Weighted clusters for the spin-1/2 Heisenberg model in a field on a modulated simple cubic lattice, J = (0.6, 0.6, 1, 0.5), h = 2.5

Spins 1/2 sit on an infinite simple cubic lattice with a periodic pattern of couplings. Its 3D cell has four sites (A1, A2, B1, B2), and A1(1,0,0) is A1 shifted by (1,0,0) cells. Each cell's twelve bonds form four symmetry classes:
class 1, J₁ = 0.6: A1–A1(1,0,0), A2–A2(0,1,0) (making chains)
class 2, J₂ = 0.6: B1–B1(1,0,0), B1–B1(0,1,0), B2–B2(1,0,0), B2–B2(0,1,0) (making sheets)
class 3, J₃ = 1: A1–A1(0,1,0), A2–A2(1,0,0) (making chains)
class 4, J₄ = 0.5: A1–B1, A1–B2, A2–B1, A2–B2(0,0,1) (making chains)
H = Σ J Sᵢ·Sⱼ − h Σ Sᶻᵢ counts each bond once, with h = 2.5 and ħ = 1. Bound the ground-state energy per site, e.

Bounds are rounded outwards (lower ones down, upper ones up), and the levels in the term-by-term sum down; a tiny safety margin can shift even round values. Unless stated otherwise, gaps and percentages come from the printed numbers.

Let c₁, c₂, c₃, c₄ be the means of ⟨S·S⟩ over each class and m(A), m(B) those of ⟨Sᶻ⟩ over each letter's sites. Then e = 0.3 c₁ + 0.6 c₂ + 0.5 c₃ + 0.5 c₄ − 1.25 m(A) − 1.25 m(B). Let each bond take the field (25/42)|J| from an A site and (25/34)|J| from a B site. One bond splits by its total Sᶻ, with levels −0.45, 0.15, −29/140, 71/140 in class 1; −0.45, 0.15, −99/340, 201/340 in class 2; −0.75, 0.25, −29/84, 71/84 in class 3; −0.125 ± √(0.25² + (25/714)²), −593/2856, 1307/2856 in class 4. Term by term, e ≥ −(3/2) × 0.45 − (1/2) × 0.75 − 0.3775 = −1.4275.

Any state bounds e from above. These repeat a unit along the given cell vectors, perhaps with commuting or disjoint gates on top, so that interval arithmetic can evaluate them on the infinite lattice.
optimized unit | repeated by | e ≤
eight unentangled spins | (1,1,0) (1,−1,0) (0,0,1) | −0.8910
eight spins with 24 commuting gates exp(−iθSᶻSᶻ), one a bond, in local axes | (1,1,0) (1,−1,0) (0,0,1) | −0.9219
one 16-site cluster | (2,−2,0) (1,1,0) (0,0,1) | −0.9086
one 16-site cluster joined by four 4-site gates | (2,0,0) (1,1,−1) (0,2,0) | −0.9239

For Anderson's cluster bound, spread one cell's total couplings, 1.2 for c₁, 2.4 for c₂, 2 for c₃, 2 for c₄, −5 for m(A) and −5 for m(B), over the matching terms in a cluster, to make an operator W. Averaged over its symmetry copies, ⟨W⟩ = 4e in the ground state, so e ≥ λ/4 for its lowest eigenvalue λ. The weights can be tuned, and other terms added with weights that cancel over equivalent places, since neither changes that average. These are five of 38 clusters tried with tuned weights, each the best trade-off of bound and simplicity in its size range, except IV, picked as a weaker contrast:
I, a square with three of its 16 neighbours: A1, B1, B1(0,1,0), A1(0,1,0), A1(−1,0,0), A1(−1,1,0), B1(−1,0,0)
II, a class-4 bond with seven of its ten neighbours: A1, B1, A1(−1,0,0), B1(−1,0,0), A1(0,1,0), A1(0,−1,0), B1(0,1,0), B1(0,−1,0), A1(1,0,0)
III, a class-4 bond with its ten neighbours: A1, B1, A2, B2, A1(0,1,0), A1(0,−1,0), B1(0,1,0), B1(0,−1,0), A1(1,0,0), A1(−1,0,0), B1(1,0,0), B1(−1,0,0)
IV, a class-1 bond with its ten neighbours: A1, A1(1,0,0), A1(−1,0,0), A1(2,0,0), A1(0,1,0), A1(0,−1,0), A1(1,1,0), A1(1,−1,0), B1, B2, B1(1,0,0), B2(1,0,0)
V, a class-4 bond with its ten neighbours and two further sites: A1, B1, A2, B2, A1(0,1,0), A1(0,−1,0), B1(0,1,0), B1(0,−1,0), A1(1,0,0), A1(−1,0,0), B1(1,0,0), B1(−1,0,0), A2(1,0,0), A2(−1,0,0)

The table has certified lower bounds on e, with the number of free weights in brackets. The gap is from a row's best bound to the best trial state's energy, relative to that energy's magnitude, 0.9239.
cluster | sites | bonds by class | equal weights | tuned weights | added pair terms | added three-site terms | gap | seconds
I | 7 | 2+2+2+3 | −1.0694 | −1.0317 (10) | −1.0225 (34) | −1.0220 (119) | 11% | 1
II | 9 | 2+3+2+4 | −1.1946 | −0.9879 (9) | −0.9841 (29) | −0.9832 (92) | 6.4% | 4
III | 12 | 2+4+2+7 | −1.3330 | −0.9718 (11) | −0.9646 (39) | −0.9633 (130) | 4.3% | 47
IV | 12 | 5+2+4+4 | −1.1751 | −0.9946 (4) | −0.9911 (12) | −0.9897 (41) | 7.1% | 5
V | 14 | 2+4+4+9 | −1.2400 | −0.9705 (14) | −0.9625 (58) | not run | 4.2% | 24
On V, tuned weights close 85% of the gap from −1.2400 and added pair terms 2.5%. The 9 sites of II beat the 12 of IV by 0.0065.

Number the sites of III from 1 to 12. Each row's terms share its weight evenly.
for | terms | equal weight | mean in a ground state of that W | tuned weight
c₁ | 1–9, 1–10 | 1.2 | −0.284 | 1.2
c₂ | 2–7, 2–8 | 1.2 | −0.365 | 1.231
c₂ | 2–11, 2–12 | 1.2 | −0.367 | 1.169
c₃ | 1–5, 1–6 | 2 | −0.436 | 2
c₄ | 1–2 | 2/7 | 0.013 | 1.138
c₄ | 1–4 | 2/7 | −0.189 | 0.375
c₄ | 2–3 | 2/7 | −0.214 | 0.213
c₄ | 5–7, 6–8 | 4/7 | 0.160 | 0.213
c₄ | 9–11, 10–12 | 4/7 | 0.197 | 0.061
m(A) | 1 | −5/6 | −0.263 | −3.044
m(A) | 3 | −5/6 | 0.492 | −0.115
m(A) | 5, 6 | −5/3 | 0.409 | −1.251
m(A) | 9, 10 | −5/3 | 0.473 | −0.59
m(B) | 2 | −5/6 | −0.270 | −2.884
m(B) | 4 | −5/6 | 0.496 | −0.197
m(B) | 7, 8 | −5/3 | 0.445 | −1.034
m(B) | 11, 12 | −5/3 | 0.445 | −0.885
Equal weights let m(B) be −0.270 on site 2 but 0.496 on the equivalent site 4. Tuning gives these two terms the weights −2.9 and −0.20, and both means become 0.316 in a mixture of the tuned W's lowest states. For total Sᶻ = 2, 3, 4, 5, 6, W's lowest levels are −3.8377, −3.8870, −3.8870, −3.7511, −3.1000, and no other sector goes below the least of them. With these rounded weights, interval Cholesky factorization proves W ≥ −3.8871, so e ≥ −0.9718.

That optimum still tells apart operators that the lattice makes equivalent. Added terms equalize the sets (a), (b) and (c) in turn, each the best of up to four tried, using ten of the 28 further free weights.
set | added terms | mean just before its turn | weight
(a) | SˣSˣ + SʸSʸ on 1–11, 1–12 | 0.135 | −0.499
(a) | SˣSˣ + SʸSʸ on 2–9, 2–10 | 0.155 | −0.017
(a) | SˣSˣ + SʸSʸ on 3–7, 3–8 | 0.175 | 0.229
(a) | SˣSˣ + SʸSʸ on 4–9, 4–10 | 0.187 | 0.287
(b) | Sᶻ₁Sᶻ₇, Sᶻ₁Sᶻ₈ | 0.078 | 0.459
(b) | Sᶻ₂Sᶻ₅, Sᶻ₂Sᶻ₆ | 0.073 | −0.022
(b) | Sᶻ₃Sᶻ₁₁, Sᶻ₃Sᶻ₁₂ | 0.063 | −0.167
(b) | Sᶻ₄Sᶻ₅, Sᶻ₄Sᶻ₆ | 0.060 | −0.27
(c) | Sᶻ₁Sᶻ₂ | 0.057 | −0.567
(c) | Sᶻ₁Sᶻ₄ | 0.057 | −0.299
(c) | Sᶻ₂Sᶻ₃ | 0.057 | −0.275
(c) | Sᶻ₅Sᶻ₇, Sᶻ₆Sᶻ₈ | 0.064 | 0.396
(c) | Sᶻ₉Sᶻ₁₁, Sᶻ₁₀Sᶻ₁₂ | 0.067 | 0.745
The 17 earlier weights are now 1.2, 1.104, 1.296, 2, 1.186, 0.587, 0.487, 0.004, −0.264, −3.15, −0.066, −1.175, −0.609, −2.907, −0.061, −0.921, −1.111. With this rounding, W ≥ −3.8645, so e ≥ −0.9662, a gain of 0.0056. With unrounded weights, the three steps bring 59%, 17% and 24% of the gain. The table's −0.9646 comes from a separate certificate, with all 39 free weights tuned to seven decimals.

The best lower bound is the table's entry for V with added pair terms, whose certificate isn't printed. So −0.9625 ≤ e ≤ −0.9239, which is 0.0329 to 0.0715 below the unentangled state's −0.8910.
uncertified mean | optimum of cluster V | best trial state | difference × coefficient in e
c₁ | −0.1774 | −0.1445 | 0.0099
c₂ | −0.0775 | −0.0246 | 0.0317
c₃ | −0.2155 | −0.1760 | 0.0198
c₄ | −0.0799 | −0.0712 | 0.0044
m(A) | 0.2455 | 0.2484 | −0.0036
m(B) | 0.3265 | 0.3454 | −0.0236
The last column adds up to 0.0386, which is cluster V's gap.

Retuning cluster III, without added terms, at other values of h gives these bounds, beside some of its uncertified means:
h | e ≥ | m(A) | m(B)
1 | −0.6891 | 0.08 | 0.12
1.5 | −0.7552 | 0.14 | 0.19
2 | −0.8485 | 0.18 | 0.26
3 | −1.1271 | 0.28 | 0.39
3.5 | −1.3128 | 0.34 | 0.47
4.5 | −1.7751 | 0.50 | 0.50
Used as a trial state at another h, the original ground state has energy e + (−0.5 m(A) − 0.5 m(B))(h − 2.5), which can't be below that row's bound. Since e ≤ −0.9239, h = 3.5 gives 0.5 m(A) + 0.5 m(B) ≤ (−1.3128 + 0.9239)/(−1) ≤ 0.389 and h = 1.5 gives 0.5 m(A) + 0.5 m(B) ≥ (−0.7552 + 0.9239)/1 ≥ 0.168.